The low levels of Li₂He₂H₄¹³⁺ as a piece of the simple cubic lattice

Nuclei 1–8, of charges 1, 2, 3, 1, 3, 1, 2, 1, are fixed at (0,0,1), (1,0,1), (1,1,0), (1,1,1), (2,1,0), (2,1,1), (2,2,1) and (3,2,1), in units of 0.8. An electron in ℝ³, at distances r₁, …, r₈ from them, has H = −½Δ − 1/r₁ − 2/r₂ − 3/r₃ − 1/r₄ − 3/r₅ − 1/r₆ − 2/r₇ − 1/r₈ in atomic units. Which levels lie below −8.82, and in what order?

Bounds are rounded outwards (lower ones down, upper ones up). Gaps come from the printed bounds.

The point group C₂ makes the sites within {1,8}, {2,7}, {3,5} and {4,6} equivalent. Its 2 symmetry sectors are named here by a function that belongs to each, about the centroid, (s) being the invariant one. The second level of (s) is called 2(s). One s orbital on each of the 8 sites spans 4×(s) and 4×(x), and the 24 p orbitals span 12×(s) and 12×(x).

The table gives the distances Rᵢⱼ and, from their unrounded values, the potential of the other charges Zⱼ and ⟨H⟩ (rounded up) in each nucleus's own 1s orbital.
site | to 1 | to 2 | to 3 | to 4 | to 5 | to 6 | to 7 | to 8 | Σ Zⱼ/Rᵢⱼ | 1s energy
1 | 0 | 0.8 | 1.39 | 1.13 | 1.96 | 1.79 | 2.26 | 2.88 | 8.87 | −7.77
2 | 0.8 | 0 | 1.13 | 0.8 | 1.39 | 1.13 | 1.79 | 2.26 | 9.76 | −11.3
3 | 1.39 | 1.13 | 0 | 0.8 | 0.8 | 1.13 | 1.39 | 1.96 | 10.3 | −14.6
4 | 1.13 | 0.8 | 0.8 | 0 | 1.13 | 0.8 | 1.13 | 1.79 | 13.4 | −9.91

By Birman–Schwinger, the levels below −(4.2)²/2 are as many as the eigenvalues above 4.2 of Σ ZᵢPᵢₙ/n, where Zᵢ is site i's charge and Pᵢₙ projects on its shell n of Sturmians (hydrogen orbitals with exponent 4.2) in the inner product of −½Δ + 8.82. Past shell N, replacing 1/n by 0 can only lower that count, and by 1/(N+1) only raise it. The larger count is finite once 14/(N+1) < 4.2, from N = 3 on. Interval arithmetic gives these numbers of levels in each sector, and of states in all:
N | (s) | (x) | states | time
2 | ≥1 | ≥0 | ≥1 | 4 ms
3 | 1–8 | 1–6 | 2–14 | 10 ms
4 | 2–4 | 2–4 | 4–8 | 20 ms
6 | 3 | 2–3 | 5–6 | 0.1 s
8 | 3 | 3 | 6 | 0.9 s
So exactly 6 states, not counting spin, lie below −8.82.

Moving the exponent from 4.2 until a count changes encloses each level E.
level | N=4 (0.2 s) | N=6 (0.4 s) | N=8 (2.2 s) | functions | last gap/(−E)
1(s) | [−17.0, −14.3] | [−16.31, −15.68] | [−16.19, −15.96] | 816 | 1%
2(s) | [−12.9, −10.2] | [−12.28, −11.70] | [−12.18, −12.00] | 816 | 2%
3(s) | [−10.3, −7.2] | [−9.62, −8.94] | [−9.53, −9.36] | 816 | 2%
1(x) | [−14.5, −10.7] | [−13.4, −12.2] | [−13.13, −12.75] | 816 | 3%
2(x) | [−12.2, −9.3] | [−11.50, −10.83] | [−11.38, −11.15] | 816 | 2%
3(x) | [−9.9, −6.7] | [−9.36, −8.58] | [−9.25, −9.02] | 816 | 3%
Of 9 pairs of levels in different sectors, these columns order 4, 7 and 9. N = 8 proves 1(s) < 1(x) < 2(s) < 2(x) < 3(s) < 3(x).

The first excitation, to 1(x), costs between 2.83 and 3.44.

With all lengths times 0.5, N = 8 gives 1(s) in [−26.471, −26.393], 1(x) in [−18.398, −18.314], 2(s) in [−17.268, −17.174], 2(x) in [−15.773, −15.695], 3(s) in [−12.581, −12.521] and 3(x) in [−10.92, −10.79]. So these levels have the same order at both sizes.